Testing eleven moments of four fermion modes

The c are fermion operators, and n = c†c. Does any state have these means?
  (a) ⟨n₃⟩ = 0.14, ⟨n₄⟩ = 1, ⟨n₁n₂⟩ = 0.26, ⟨n₁n₃⟩ = 0.14, ⟨n₁n₄⟩ = 0.84, ⟨n₂n₄⟩ = 0.06, ⟨n₃n₄⟩ = 0, ⟨n₁c†₃c₄⟩ = −0.16, ⟨n₃c†₁c₄⟩ = −0.2, ⟨n₃c†₂c₄⟩ = −0.2, ⟨c†₁c†₄c₃c₂⟩ = 0
  (b) ⟨n₃⟩ = 0.1, ⟨n₄⟩ = 0.7, ⟨n₁n₂⟩ = 0.3, ⟨n₁n₃⟩ = 0.1, ⟨n₁n₄⟩ = 0.2, ⟨n₂n₄⟩ = 0.2, ⟨n₃n₄⟩ = 0, ⟨n₁c†₃c₄⟩ = 0.1, ⟨n₃c†₁c₄⟩ = 0.1, ⟨n₃c†₂c₄⟩ = −0.2, ⟨c†₁c†₄c₃c₂⟩ = −0.1
  (c) ⟨n₃⟩ = 0.16, ⟨n₄⟩ = 0.78, ⟨n₁n₂⟩ = 0.56, ⟨n₁n₃⟩ = 0.1, ⟨n₁n₄⟩ = 0.34, ⟨n₂n₄⟩ = 0.64, ⟨n₃n₄⟩ = 0.1, ⟨n₁c†₃c₄⟩ = 0.2, ⟨n₃c†₁c₄⟩ = 0, ⟨n₃c†₂c₄⟩ = 0, ⟨c†₁c†₄c₃c₂⟩ = 0.18
  (d) ⟨n₃⟩ = 0.5, ⟨n₄⟩ = 0.3, ⟨n₁n₂⟩ = 0.6, ⟨n₁n₃⟩ = 0.05, ⟨n₁n₄⟩ = 0.25, ⟨n₂n₄⟩ = 0.15, ⟨n₃n₄⟩ = 0.2, ⟨n₁c†₃c₄⟩ = −0.15, ⟨n₃c†₁c₄⟩ = 0.4, ⟨n₃c†₂c₄⟩ = −0.1, ⟨c†₁c†₄c₃c₂⟩ = 0.35

(a) For A = x₁·n₃c₁ + x₂·c†₃c₄c₁ + x₃·n₃c₂ + x₄·c†₄c₂c₁ with real x, every state has ⟨A†A + AA†⟩ = xᵀMx ≥ 0 (the T2 condition). Here Mᵢⱼ is the real part of ⟨Oᵢ†Oⱼ + OⱼOᵢ†⟩, for the operators O in A. The given means are real, so the adjoint of each operator has the same mean:
  M₁₁ = ⟨n₃⟩; M₁₂ = ⟨n₁c†₃c₄⟩; M₁₃ = 0; M₁₄ = ⟨n₃c†₂c₄⟩
  M₂₂ = ⟨n₃⟩ − ⟨n₁n₃⟩ + ⟨n₁n₄⟩ − ⟨n₃n₄⟩; M₂₃ = ⟨c†₁c†₄c₃c₂⟩; M₂₄ = 0
  M₃₃ = ⟨n₃⟩; M₃₄ = −⟨n₃c†₁c₄⟩
  M₄₄ = ⟨n₄⟩ + ⟨n₁n₂⟩ − ⟨n₁n₄⟩ − ⟨n₂n₄⟩
With the given numbers, M = [[0.14, −0.16, 0, −0.2], [−0.16, 0.84, 0, 0], [0, 0, 0.14, 0.2], [−0.2, 0, 0.2, 0.36]]. No principal 2 × 2 minor is negative. Completing squares,
  50xᵀMx = (1/7)(7x₃ + 10x₄)² + (2/91)(−35x₁ + 13x₄)² + (2/21)(−4x₁ + 21x₂)² − (5855/273)x₁².

The squared forms are independent, so a negative coefficient makes xᵀMx negative for some x, and no state has these means. For example, A = n₃c₁ − n₃c₂ + c†₄c₂c₁ demands 2⟨n₃⟩ + ⟨n₄⟩ + ⟨n₁n₂⟩ − ⟨n₁n₄⟩ − ⟨n₂n₄⟩ + 2⟨n₃c†₁c₄⟩ + 2⟨n₃c†₂c₄⟩ ≥ 0, but 2·0.14 + 1 + 0.26 − 0.84 − 0.06 + 2·(−0.2) + 2·(−0.2) = −0.16.

(b) With the given numbers, M = [[0.1, 0.1, 0, −0.2], [0.1, 0.2, −0.1, 0], [0, −0.1, 0.1, −0.1], [−0.2, 0, −0.1, 0.6]]. Completing squares,
  10xᵀMx = (x₁ + x₂ − 2x₄)² + (x₂ − x₃ + 2x₄)² − (1/2)(−x₃ + 2x₄)² + (1/2)x₃².

No state has these means: A = 3n₃c₁ − n₃c₂ − 2c†₃c₄c₁ + c†₄c₂c₁ demands 14⟨n₃⟩ + ⟨n₄⟩ + ⟨n₁n₂⟩ − 4⟨n₁n₃⟩ + 3⟨n₁n₄⟩ − ⟨n₂n₄⟩ − 4⟨n₃n₄⟩ − 12⟨n₁c†₃c₄⟩ + 2⟨n₃c†₁c₄⟩ + 6⟨n₃c†₂c₄⟩ + 4⟨c†₁c†₄c₃c₂⟩ ≥ 0, but 14·0.1 + 0.7 + 0.3 − 4·0.1 + 3·0.2 − 0.2 − 12·0.1 + 2·0.1 + 6·(−0.2) + 4·(−0.1) = −0.2.

(c) With the given numbers, M = [[0.16, 0.2, 0, 0], [0.2, 0.3, 0.18, 0], [0, 0.18, 0.16, 0], [0, 0, 0, 0.36]]. Completing squares,
  50xᵀMx = 18x₄² + (1/2)(4x₁ + 5x₂)² + (1/10)(5x₂ + 18x₃)² − (122/5)x₃².

No state has these means: A = n₃c₁ + n₃c₂ − c†₃c₄c₁ demands 3⟨n₃⟩ − ⟨n₁n₃⟩ + ⟨n₁n₄⟩ − ⟨n₃n₄⟩ − 2⟨n₁c†₃c₄⟩ − 2⟨c†₁c†₄c₃c₂⟩ ≥ 0, but 3·0.16 − 0.1 + 0.34 − 0.1 − 2·0.2 − 2·0.18 = −0.14.

(d) With the given numbers, M = [[0.5, −0.15, 0, −0.1], [−0.15, 0.5, 0.35, 0], [0, 0.35, 0.5, −0.4], [−0.1, 0, −0.4, 0.5]]. Completing squares,
  20xᵀMx = (2/5)(−x₁ − 4x₃ + 5x₄)² + (1/10)(−3x₁ + 10x₂ + 7x₃)² + (1/870)(87x₁ + 5x₃)² − (578/435)x₃².

No state has these means: A = −3n₃c₂ + 2c†₃c₄c₁ − 2c†₄c₂c₁ demands 13⟨n₃⟩ + 4⟨n₄⟩ + 4⟨n₁n₂⟩ − 4⟨n₁n₃⟩ − 4⟨n₂n₄⟩ − 4⟨n₃n₄⟩ − 12⟨n₃c†₁c₄⟩ − 12⟨c†₁c†₄c₃c₂⟩ ≥ 0, but 13·0.5 + 4·0.3 + 4·0.6 − 4·0.05 − 4·0.15 − 4·0.2 − 12·0.4 − 12·0.35 = −0.5.